A donor with 31 nuclei, in a field

An electron spin 1/2 has H = 300 Sᶻ + Σ A S·I (model values, MHz) with 1 × ²⁰⁹Bi (I = 9/2, A = 60), 6 × ²⁹Si (I = 1/2, A = 12), 12 × ²⁹Si (I = 1/2, A = 3) and 12 × ²⁹Si (I = 1/2, A = 2). Bound the lowest energy E at M = Sᶻ + Σ Iᶻ = −12, 0 and 10.

Bounds are rounded outwards (lower ones down, upper ones up), and the pieces' minima and the coefficients in Hψ/ψ are rounded down. Gains and percentages come from the printed bounds.

A star of bonds has no sign problem, so by Perron–Frobenius each group's total spin K is maximal in the lowest state, K = (9/2, 3, 6, 6). Give each a piece A S·K + βSᶻ − μm, with m = Sᶻ + Kᶻ. These sum to H − μM if Σβ = 300 + 3μ, and then E ≥ μM + the sum of their minima. Their lower Breit–Rabi levels are −A/4 − μm − ½√(A²(K+½)² + 2Aβm + β²), or AK/2 ± β/2 − μm in the stretched states m = ±(K+½). With μ = 0, β = (235, 47, 11, 7) gives E ≥ −268.981 − 44.210 − 15.450 − 10.144 = −338.785 at every M.

Barta's bound is E ≥ min Hψ/ψ for any ψ > 0, with the off-diagonal elements made negative. View a group as 2K qubits with n up, and take ψ = Π zⁿ. To the diagonal energy, flip-flops add −Σ|A|z(2K − n)/2 with the electron up, and −Σ|A|n/(2z) with it down.

M = −12. The basis state Sᶻ = −1/2, Kᶻ = (7/2, −3, −6, −6) gives E ≤ −(300 + 60×7/2 − 12×3 − 3×6 − 2×6)/2 = −222. With μ = −14 the minima are:
  A = 60, β = 204, at m = 2: −15 + 28 − ½√(300² + 48960 + 204²) ≥ −199.472
  A = 12, β = 49, at m = −7/2 (stretched): 18 − 24.5 − 49 ≥ −55.500
  A = 3, β = 6, at m = −11/2: −0.75 − 77 − ½√(19.5² − 198 + 6²) ≥ −85.137
  A = 2, β = −1, at m = −13/2 (stretched): 6 + 0.5 − 91 ≥ −84.500
So E ≥ −199.472 − 55.500 − 85.137 − 84.500 + 168 = −256.609. With z = (1.4, 0.13, 0.03, 0.02), Hψ/ψ is at least:
  electron up, Σn = 7: −401.46 + 72n₁ + 6.78n₂ + 1.545n₃ + 1.02n₄, least at (0, 0, 0, 7): −394.32
  electron down, Σn = 8: 18 − 51.429n₁ − 52.154n₂ − 51.5n₃ − 51n₄, least at (0, 6, 2, 0): −397.924
So E ≥ −397.924 by Barta. Diagonalizing 280 states certifies [−255.780, −255.779], with ⟨Kᶻ⟩ ≈ (3.27, −2.87, −5.99, −6.00).

M = 0. The basis state Sᶻ = −1/2, Kᶻ = (9/2, 3, −1, −6) gives E ≤ −(300 + 60×9/2 + 12×3 − 3×1 − 2×6)/2 = −295.5. With μ = −1.6 the minima are:
  A = 60, β = 180.2, at m = 4: −15 + 6.4 − ½√(300² + 86496 + 180.2²) ≥ −237.166
  A = 12, β = 39, at m = 5/2: −3 + 4 − ½√(42² + 2340 + 39²) ≥ −36.500
  A = 3, β = 49, at m = −5/2: −0.75 − 4 − ½√(19.5² − 735 + 49²) ≥ −27.368
  A = 2, β = 27, at m = −11/2: −0.5 − 8.8 − ½√(13² − 594 + 27²) ≥ −18.018
So E ≥ −237.166 − 36.500 − 27.368 − 18.018 = −319.052. With z = (1.6, 1.6, 1.6, 1), Hψ/ψ is at least:
  electron up, Σn = 19: −548.4 + 78n₁ + 15.6n₂ + 3.9n₃ + 2n₄, least at (0, 0, 7, 12): −497.1
  electron down, Σn = 20: 18 − 48.75n₁ − 9.75n₂ − 2.438n₃ − 2n₄, least at (9, 6, 5, 0): −491.44
So E ≥ −497.1 by Barta. Diagonalizing 1414 states certifies [−310.328, −310.327], with ⟨Kᶻ⟩ ≈ (4.46, 2.98, −1.03, −5.93).

M = 10. The basis state Sᶻ = −1/2, Kᶻ = (9/2, 3, 6, −3) gives E ≤ −(300 + 60×9/2 + 12×3 + 3×6 − 2×3)/2 = −309. With μ = −1 the minima are:
  A = 60, β = 194, at m = 4: −15 + 4 − ½√(300² + 93120 + 194²) ≥ −245.924
  A = 12, β = 41, at m = 5/2: −3 + 2.5 − ½√(42² + 2460 + 41²) ≥ −38.922
  A = 3, β = 29, at m = 7/2: −0.75 + 3.5 − ½√(19.5² + 609 + 29²) ≥ −18.641
  A = 2, β = 33, at m = −3/2: −0.5 − 1.5 − ½√(13² − 198 + 33²) ≥ −18.279
So E ≥ −245.924 − 38.922 − 18.641 − 18.279 − 10 = −331.766. With z = (1.8, 4.6, 21, 33), Hψ/ψ is at least:
  electron up, Σn = 29: −1443.6 + 84n₁ + 33.6n₂ + 33n₃ + 34n₄, least at (0, 6, 12, 11): −472
  electron down, Σn = 30: 18 − 46.667n₁ − 7.305n₂ − 1.572n₃ − 1.031n₄, least at (9, 6, 12, 3): −467.79
So E ≥ −472 by Barta. Diagonalizing 475 states certifies [−322.9798, −322.9797], with ⟨Kᶻ⟩ ≈ (4.47, 2.99, 5.93, −2.92).

Each bound's distance from the upper end of E's enclosure, relative to that end's gain below the basis state. The last two bounds optimize a log ψ that is quadratic in the n's:
M | gain | pieces | Barta | quadratic, lower | quadratic, upper
−12 | 33.779 | 2.5% | 421% | −255.93 (0.45%) | −255.773 (0.018%)
0 | 14.827 | 59% | 1260% | −318.26 (54%) | −310.317 (0.067%)
10 | 13.9797 | 63% | 1066% | −329.44 (46%) | −322.9747 (0.036%)